The scattering length of the potential 1/(1 + r)⁸ in the s wave, bounded by its Born series

In the continuum in three dimensions, H = −∇² + g v(r) (ħ = 1, mass ½), with v(r) = 1/(1 + r)⁸. At zero energy and ℓ = 0 the radial function R approaches 1 − a/r. How tightly do N Born terms confine a at g = −50 and g = 100, and what changes with v multiplied by 1/(1 + r)²?

Bounds are rounded outwards (lower ones down, upper ones up), as is the limit on the eigenvalues x, but coefficients in formulas go to the nearest. Percentages, except shares of μ, come from the printed numbers.

Expand r R = Σ(−g)ⁿfₙ from the free solution f₀ = y − 1, where y = 1 + r. Later orders are bounded and solve −fₙ₊₁″ = v fₙ with fₙ₊₁(0) = 0. Then a = m₀g − m₁g² + m₂g³ − …, with mₙ = fₙ₊₁(∞).

v f₀ = 1/y⁷ − 1/y⁸
f₁ = 1/105 − 1/(30y⁵) + 1/(42y⁶)
m₀ = 1/105 ≈ 0.009523810
v f₁ = 1/(105y⁸) − 1/(30y¹³) + 1/(42y¹⁴)
f₂ = 8/63063 − 1/(4410y⁶) + 1/(3960y¹¹) − 1/(6552y¹²)
m₁ = 8/63063 ≈ 0.0001268573
v f₂ = 8/(63063y⁸) − 1/(4410y¹⁴) + 1/(3960y¹⁹) − 1/(6552y²⁰)
f₃ = 227/116660817 − 4/(1324323y⁶) + 1/(687960y¹²) − 1/(1211760y¹⁷) + 1/(2240784y¹⁸)
m₂ = 227/116660817 ≈ 1.945812×10⁻⁶
m₃ ≈ 3.046623×10⁻⁸, m₄ ≈ 4.788545×10⁻¹⁰, m₅ ≈ 7.532245×10⁻¹², m₆ ≈ 1.184991×10⁻¹³

These are moments of a positive measure μ on the eigenvalues x of the Birman–Schwinger kernel K = √v (−∇²)⁻¹ √v, and a = ∫ g dμ/(1 + gx). Here Tr K = 1/42 ≈ 0.023810 and Tr K² = 1/3822 ≈ 0.00026164, which exceeds each x², so 0 < x < 1/61. For g > −61, Jensen's inequality for dμ shows that (g/105)/(1 + 40g/3003) is below a for repulsion and above it for attraction. For x dμ it gives a ≤ g/105 − (8g²/63063)/(1 + 2497g/162792). For (1 − 61x)dμ, whose mean is (m₁ − 61m₂)/(m₀ − 61m₁) ≈ 0.00457165, it gives a ≥ 0.00247600g/(1 + 0.00457165g) + 0.00704781g/(1 + g/61). With m₀m₂ − m₁² = 137/56175754635, m₀m₃ − m₁m₂ ≈ 4.3314×10⁻¹¹ and m₁m₃ − m₂² ≈ 7.8679×10⁻¹⁴, the two-point Gauss rule sharpens the first formula to (g/105 + 0.0000422918g²)/(1 + 29381g/1654275 + 0.0000322619g²). Decimals are shown rounded, while these formulas, the Born sums and the bounds use unrounded ones. The tables use such rules for N moments, fixing nodes at the ends of the range as needed (Radau, Lobatto), and gaps are relative to a as found by direct integration.

At g = −50 the sector has no bound state, since 50 < 61:
N | Born sum | lower | upper | gap
1 | −0.4762 | −2.65 | −0.47 | 113%
2 | −0.7933 | −2.24 | −1.42 | 43%
3 | −1.037 | −2.12 | −1.836 | 15%
4 | −1.227 | −2.04 | −1.9232 | 6.1%
5 | −1.377 | −1.946 | −1.92795 | 0.94%
6 | −1.494 | −1.9293 | −1.9282110 | 0.056%
7 | −1.587 | −1.928246 | −1.92821740 | 0.0015%
Direct integration (uncertified) gives −1.92821758, so the four-term sum misses by 36% and the Gauss rule by 0.26%.

At g = 100 the series diverges, its radius being below m₀/m₁ ≈ 75.08:
N | Born sum | lower | upper | gap
1 | 0.9524 | 0.360 | 0.953 | 133%
2 | −0.3162 | 0.408 | 0.472 | 14%
3 | 1.630 | 0.4369 | 0.4518 | 3.4%
4 | −1.417 | 0.44383 | 0.4473 | 0.78%
5 | 3.372 | 0.44404 | 0.444350 | 0.070%
6 | −4.161 | 0.4443064 | 0.444332 | 0.0058%
Direct integration (uncertified) gives 0.4443081, so the upper bound has 86% of the slack at N = 4.

With v multiplied by 1/(1 + r)²:
v f₀ = 1/y⁹ − 1/y¹⁰
f₁ = 1/252 − 1/(56y⁷) + 1/(72y⁸)
m₀ = 1/252 ≈ 0.003968254
v f₁ = 1/(252y¹⁰) − 1/(56y¹⁷) + 1/(72y¹⁸)
f₂ = 7/220320 − 1/(18144y⁸) + 1/(13440y¹⁵) − 1/(19584y¹⁶)
m₁ = 7/220320 ≈ 0.00003177197
v f₂ = 7/(220320y¹⁰) − 1/(18144y¹⁸) + 1/(13440y²⁵) − 1/(19584y²⁶)
f₃ = 263/912124800 − 7/(15863040y⁸) + 1/(4935168y¹⁶) − 1/(7418880y²³) + 1/(11750400y²⁴)
m₂ = 263/912124800 ≈ 2.883377×10⁻⁷
m₃ ≈ 2.664772×10⁻⁹
Now Tr K = 1/72 ≈ 0.013889 and Tr K² = 1/11016 ≈ 0.000090777, so 0 < x < 1/104. For g > −104, 0.000921625g/(1 + 2849g/1059840) + (19773g/6490124)/(1 + g/104) ≤ a ≤ g/252 − (7g²/220320)/(1 + 263g/28980). At g = −50 that is −0.3467 ≤ a ≤ −0.3438, around the integrated −0.344945, a gap of 0.84% instead of 15%. The Gauss rule (g/252 + 9.85556×10⁻⁶ g²)/(1 + 16741g/1595880 + 0.0000113286g²) gives a ≤ −0.344916. Numerically, the largest x is 1/107.8 instead of 1/63.56, and its share of μ 84% instead of 82%.